The critical coupling of a well with an algebraic tail in three dimensions

(a) A particle in three dimensions has H = p² − λv, with ħ = 1, v = y²(1 + y²/2) and y = 1/(1 + r²). Enclose the coupling λ₁ above which it has a negative level.
(b) As in (a), with v = y²(1 + y²).
(c) As in (a), with v = y²(1 + 3y²).

Bounds are rounded outwards (lower ones down, upper ones up), and β is rounded up. Gaps and percentages come from the rounded numbers as printed.

(a) The lowest state f is radial. Here ∇²f = f″ + 2f′/r, with weight r². Below, f, g, h and both sides of the rule for −∇² carry an unwritten factor √y, which gives the zero-energy decay. Let G invert f ↦ −∇²f; here −∇² takes yⁿ to (4n + 2)[(n + 3/2)yⁿ⁺² − nyⁿ⁺¹]. Then 1/λ₁ is the top eigenvalue of the positive Birman–Schwinger operator K = Gv. The trace of K is ∫rv dr = 7/12, so λ₁ ≥ 12/7 > 1.71428.

For f > 0 and g = Kf, −∇²g = vf, so Barta's inequality and the Rayleigh quotient of g give inf f/g ≤ λ₁ ≤ ∫vfg/∫vg². Integrals use ∫yⁿ⁺¹/∫yⁿ = (2n − 1)/(2(n + 1)) with that factor squared and the weight, in units of ∫y².

With f = 1, vf = y² + y⁴/2 and g = (1/210)h, where h = 78 + 4y + 3y².
  (78 + 4y + 3y²)(f/g − 42/17) = 294/17 − 168y/17 − 126y²/17 = (1 − y)(294/17 + 126y/17) ≥ 0
  ∫vfh = 78 + 2 + 105/8 + 7/16 + 63/256 = 24015/256
  ∫vh² = 6084 + 312 + 8815/8 + 147/2 + 5271/128 + 99/64 + 3861/8192 = 62378581/8192
So λ₁ ≥ 42/17 > 2.47058 and λ₁ ≤ 210·(24015/256)/(62378581/8192) < 2.58712.

By the trace, K's other eigenvalues are at most 7/12 − 62378581/161380800 ≤ 0.2 = β. This f has ∫vf² = 1 + 5/32 = 37/32, and Temple's inequality for K gives λ₁ ≥ (∫vfg − β∫vf²)/(∫vg² − β∫vfg) = (1601/3584 − 0.2·(37/32))/(62378581/361267200 − 0.2·(1601/3584)) > 2.58576.

So 2.58576 ≤ λ₁ ≤ 2.58712, a gap of 0.053% of λ₁ itself. Numerically (uncertified) λ₁ ≈ 2.586796. On the same scale the lower bounds 1.71428, 2.47058 and 2.58576 miss it by 34%, 4.5% and 0.040%, and the upper by 0.013%.

(b) The trace of K is ∫rv dr = 2/3, so λ₁ ≥ 3/2 = 1.5.

With f = 1, vf = y² + y⁴ and g = (1/105)h, where h = 43 + 4y + 3y².
  (43 + 4y + 3y²)(f/g − 21/10) = 147/10 − 42y/5 − 63y²/10 = (1 − y)(147/10 + 63y/10) ≥ 0
  ∫vfh = 43 + 2 + 115/8 + 7/8 + 63/128 = 7775/128
  ∫vh² = 1849 + 172 + 10615/16 + 161/2 + 5943/128 + 99/32 + 3861/4096 = 11531893/4096
So λ₁ ≥ 21/10 = 2.1 and λ₁ ≤ 105·(7775/128)/(11531893/4096) < 2.2654.

By the trace, K's other eigenvalues are at most 2/3 − 11531893/26124000 ≤ 0.23 = β. This f has ∫vf² = 1 + 5/16 = 21/16, and Temple's inequality for K gives λ₁ ≥ (∫vfg − β∫vf²)/(∫vg² − β∫vfg) = (1555/2688 − 0.23·(21/16))/(11531893/45158400 − 0.23·(1555/2688)) > 2.2616.

So 2.2616 ≤ λ₁ ≤ 2.2654, a gap of 0.17% of λ₁ itself. Numerically (uncertified) λ₁ ≈ 2.26449. On the same scale the lower bounds 1.5000, 2.1000 and 2.2616 miss it by 34%, 7.3% and 0.13%, and the upper by 0.040%.

(c) The trace of K is ∫rv dr = 1, so λ₁ ≥ 1.

With f = 1, vf = y² + 3y⁴ and g = (1/105)h, where h = 59 + 12y + 9y².
  (59 + 12y + 9y²)(f/g − 21/16) = 441/16 − 63y/4 − 189y²/16 = (1 − y)(441/16 + 189y/16) ≥ 0
  ∫vfh = 59 + 6 + 465/8 + 63/8 + 567/128 = 17335/128
  ∫vh² = 3481 + 708 + 58245/16 + 1953/2 + 77679/128 + 2673/32 + 104247/4096 = 39000727/4096
So λ₁ ≥ 21/16 = 1.3125 and λ₁ ≤ 105·(17335/128)/(39000727/4096) < 1.4935.

By the trace, K's other eigenvalues are at most 1 − 39000727/58245600 ≤ 0.34 = β. This f has ∫vf² = 1 + 15/16 = 31/16, and Temple's inequality for K gives λ₁ ≥ (∫vfg − β∫vf²)/(∫vg² − β∫vfg) = (3467/2688 − 0.34·(31/16))/(39000727/45158400 − 0.34·(3467/2688)) > 1.4844.

So 1.4844 ≤ λ₁ ≤ 1.4935, a gap of 0.61% of λ₁ itself. Numerically (uncertified) λ₁ ≈ 1.49138. On the same scale the lower bounds 1.0000, 1.3125 and 1.4844 miss it by 33%, 12% and 0.47%, and the upper by 0.14%.